Extinction rate of a population with double branching, hopping and death by isolation

Each site of an infinite chain is empty (0) or holds a particle (1). Strings of adjacent sites change as follows:
1 → 0 at rate 1
010 → 111 at rate 0.25
10 → 01 and 01 → 10 at rate 0.5 each
010 → 000 at rate 0.25
Bound the gap α above the empty state: the supremum of the rates at which the mean particle number decays exponentially from every finite start.

Bounds are rounded outwards (lower ones down, upper ones up). Percentages come from the printed bounds.

Let [w] count the occurrences of a pattern w, with * for any site, and let a prime denote the expected rate of change. Empty sites can be eliminated, as in [10] = [1] − [11]. Then
[1]′ = −0.75[1] − 0.5[11] + 0.25[111]
[11]′ = 0.5[1] − 4[11] + 1.5[1*1] − 0.25[1*11] − 0.25[11*1] + 0.5[1111]
[1*1]′ = 0.25[1] + 0.5[11] − 4.5[1*1] + 0.75[111] + 1.5[1**1] − 0.5[1111] − 0.25[1**11] + 0.25[1*111] − 0.25[11**1] + 0.25[111*1]
[111]′ = 0.25[1] − 0.5[11] + 0.5[1*1] − 4.25[111] + 0.5[1*11] + 0.5[11*1] − 0.5[11*11] + 0.5[11111]

Lower bounds. These equations need not close. It is enough to find a combination F, at least a multiple of the particle number, with F′ ≤ −γF in every finite configuration; then α ≥ γ.
- F = [1] has F′ = −0.75[1] − 0.5[11] + 0.25[111]. On the configurations 1, 11, 101, 111, 1001, 1011, 1101, 1111, −F′/F is 0.75, 1.00, 0.75, 1.00, 0.75, 0.92, 0.92, 1.00. In general −F′ − 0.75F = 0.25[11] + 0.25[011] ≥ 0, so α ≥ 0.75.
- F = 20[1] − 3[11] = 17[1] + 3[01] has F′ = −16.5[1] + 2[11] − 4.5[1*1] + 5[111] + 0.75[1*11] + 0.75[11*1] − 1.5[1111]. On the configurations 1, 11, 101, 111, 1001, 1011, 1101, 1111, −F′/F is 0.83, 0.84, 0.94, 0.83, 0.83, 0.90, 0.90, 0.83. In general −F′ − 0.82F = 0.06[1] + 0.04[01] + 3.5[101] + 0.5[0011] + 0.75[0101] + 0.25[1010] ≥ 0, so α ≥ 0.82.
- F = 50[1] − 9[11] − 3[1*1] + 3[111] = 41[1] + 6[01] + 3[001] has F′ = −42[1] + 8[11] + 1.5[1*1] − 2.5[111] − 4.5[1**1] + 3.75[1*11] + 3.75[11*1] − 3[1111] + 0.75[1**11] − 0.75[1*111] + 0.75[11**1] − 1.5[11*11] − 0.75[111*1] + 1.5[11111]. On the configurations 1, 11, 101, 111, 1001, 1011, 1101, 1111, −F′/F is 0.84, 0.84, 0.85, 0.84, 0.89, 0.85, 0.85, 0.84. In general −F′ − 0.83F = 0.235[1] + 1.255[101] + 0.735[111] + 0.265[0010] + 3[1001] + 0.485[1011] + 0.75[1101] + 0.75[01001] + 0.75[10010] ≥ 0, so α ≥ 0.83.

Upper bounds. Ending the process once its particles span more than 3 sites only speeds the decay. The shapes 1, 11, 101, 111 then have the generator G = [[−1.5,0,0,0.25], [2,−3,1,0], [2.5,1,−5,0], [0,2,1,−4]]. The vector f = (16, 26, 17, 24) has −Gf = (18, 29, 19, 27) ≤ 1.13f, so α ≤ 1.13. Widths 2, 4, 6, 9, 12 with f optimized give 1.50, 0.972, 0.873, 0.8465, 0.84361 (the last in 4 s).

An F with F′ ≥ −γF likewise gives α ≤ γ. Linear programs over the patterns up to each length, verified in integers, give:
length | α ≥ | α ≤ | seconds
1 | 0.750 | 1.00 | 0.2
2 | 0.824 | 0.948 | 0.2
3 | 0.8403 | 0.888 | 0.2
4 | 0.84268 | 0.865 | 0.2
5 | 0.84315 | 0.8532 | 0.4
6 | 0.84325 | 0.8479 | 0.7
8 | 0.84328 | 0.8443 | 14

So 0.84328 ≤ α ≤ 0.84361, a width of 0.039% of the upper bound. Counts of single sites reach 89% of the upper bound.